Rydberg blockade on a 13-site patch of the triangular lattice, at detuning Δ = 2

13 atoms sit on a triangular grid of spacing 1 (dots are empty):
   .   1   .   .
 2   .   3   4
   5   6   7   8
 .   9  10  11
  12   .  13   .
A radius of 1.3 blockades 21 pairs: 1–3, 2–5, 3–4, 3–6, 3–7, 4–7, 4–8, 5–6, 5–9, 6–7, 6–9, 6–10, 7–8, 7–10, 7–11, 8–11, 9–10, 9–12, 10–11, 10–13, 11–13. No such pair may be doubly excited. In units of half the Rabi frequency, H = −Σ σˣᵢ − Δk on the allowed configurations, where k counts excited atoms and Δ = 2. Bound the lowest energy E₀.

Bounds, including those on Hψ/ψ, ⟨k⟩ and the cliques' levels, are rounded outwards (lower ones down, upper ones up). Widths come from the printed bounds.

Keeping the blockade only inside the cliques {1,3}, {2}, {4,7,8}, {5,6,9}, {10,11,13}, {12} enlarges the space, which can only lower the energy. Each clique is then a superatom whose drive grows as √size, with lowest level −(2 + √(4 + 4×3))/2 = −3, −(2 + √(4 + 4×2))/2 > −2.733 and −(2 + √(4 + 4×1))/2 > −2.415, so E₀ ≥ −3×3 − 2.733 − 2×2.415 = −16.563.

Off-diagonal elements are ≤ 0, so E₀ ≥ min Hψ/ψ for any ψ > 0 (Barta). The N(k) configurations with k excitations leave at most F(k) atoms free to be excited. Take ψ = 1.21ᵏ. Then Hψ/ψ (last column) is lowest for an excited set that leaves the most free:
k | N | such a set | its free atoms | F | −k/1.21 − 2k − 1.21F ≥
0 | 1 | {} | {1…13} | 13 | −15.73
1 | 13 | {1} | {2,4…13} | 11 | −16.14
2 | 57 | {1,2} | {4,6…13} | 9 | −16.55
3 | 109 | {1,2,12} | {4,6,7,8,10,11,13} | 7 | −16.95
4 | 95 | {1,2,4,12} | {6,10,11,13} | 4 | −16.15
5 | 34 | {1,2,4,6,12} | {11,13} | 2 | −16.56
6 | 3 | {1,2,4,6,11,12} | {} | 0 | −16.96
So this ψ gives E₀ ≥ −16.96. From above, ψ = 2.1ᵏ weights the rows by N×4.41ᵏ ≈ 1, 57.3, 1109, 9349, 35,932, 56,712, 22,067. The unrounded weights give ⟨k⟩ ≥ 4.7115, so E₀ ≤ −(2 + 2/2.1)⟨k⟩ ≤ −13.91.

Now let ψ be any function of k. Barta gives E₀ ≥ −16.56 if every ratio r(k) = ψ(k+1)/ψ(k) has F(k)r(k) ≤ 16.56 − 2k − k/r(k−1). Rounding each down:
  r(0) = 16.56/13 → 1.273
  r(1) = (16.56 − 2 − 1/1.273)/11 → 1.252
  r(2) = (16.56 − 4 − 2/1.252)/9 → 1.218
  r(3) = (16.56 − 6 − 3/1.218)/7 → 1.156
  r(4) = (16.56 − 8 − 4/1.156)/4 → 1.274
  r(5) = (16.56 − 10 − 5/1.274)/2 → 1.317
and finally 16.56 − 12 − 6/1.317 ≈ 0.0042 ≥ 0. This is a tridiagonal eigenproblem with squared off-diagonals (k+1)F(k) = 13, 22, 27, 28, 20, 12. Rayleigh's upper bound replaces F(k) by its mean (k+1)N(k+1)/N(k), giving 13, 2²×57/13 ≈ 17.5, 3²×109/57 ≈ 17.2, 4²×95/109 ≈ 13.9, 5²×34/95 ≈ 8.95, 6²×3/34 ≈ 3.18.

Or each excited atom brings its own factor:
atoms | neighbours | factor | true occupation ≈
1 | 1: {3} | 1.86 | 0.85
2 | 2: {5} | 1.86 | 0.84
12 | 12: {9} | 1.97 | 0.84
13 | 13: {10,11} | 1.28 | 0.59
4 | 4: {3,7,8} | 1.32 | 0.58
5 | 5: {2,6,9} | 0.68 | 0.005
8 | 8: {4,7,11} | 1.32 | 0.21
3 | 3: {1,4,6,7} | 0.68 | 0.001
9 | 9: {5,6,10,12} | 0.53 | 0.004
11 | 11: {7,8,10,13} | 1.28 | 0.20
6 | 6: {3,5,7,9,10} | 1.74 | 0.81
10 | 10: {6,7,9,11,13} | 0.67 | 0.005
7 | 7: {3,4,6,8,10,11} | 0.51 | 0.004
Of the 312 configurations, none is worse than the first of these three:
  {12} excited, {1…8,10,11,13} free: −2 − 1/1.97 − 2×1.86 − 2×0.68 − 2×1.32 − 1.74 − 0.51 − 0.67 − 2×1.28 ≥ −15.708
  {2,12} excited, {1,3,4,6,7,8,10,11,13} free: −4 − 1/1.86 − 1/1.97 − 1.86 − 0.68 − 2×1.32 − 1.74 − 0.51 − 0.67 − 2×1.28 ≥ −15.706
  {1,12} excited, {2,4…8,10,11,13} free: −4 − 1/1.86 − 1/1.97 − 1.86 − 2×1.32 − 0.68 − 1.74 − 0.51 − 0.67 − 2×1.28 ≥ −15.706
So E₀ ≥ −15.708, against −16.96 with one factor.

Barta's and Rayleigh's bounds, each optimized separately, with parameters counted after symmetry and widths relative to the 2.9978 that driving provably gains below −12:
  ψ(k), from the two tridiagonal eigenvalues (6 parameters): [−16.5570, −14.0122], 85%
  a factor per excited atom (13 parameters): [−15.6980, −14.9751], 24%
  × a function of k (18 parameters): [−15.3350, −14.9764], 12%
  × a factor per free atom (27 parameters, 0.2 s): [−15.0693, −14.9959], 2.4%
  × pair factors at distance 2 in the blockade graph (50 parameters, 0.4 s): [−15.0504, −14.9961], 1.8%
  eigenvector (all 312 configurations): [−14.9979, −14.9978]

Eigenvectors also give E₀ ≥ −13.7837 at Δ = 1.75 and −16.2542 at 2.25. By concavity in Δ, the ground state's ⟨k⟩ lies between 4(14.9978 − 13.7837) = 4.8564 and 4(16.2542 − 14.9978) = 5.0256.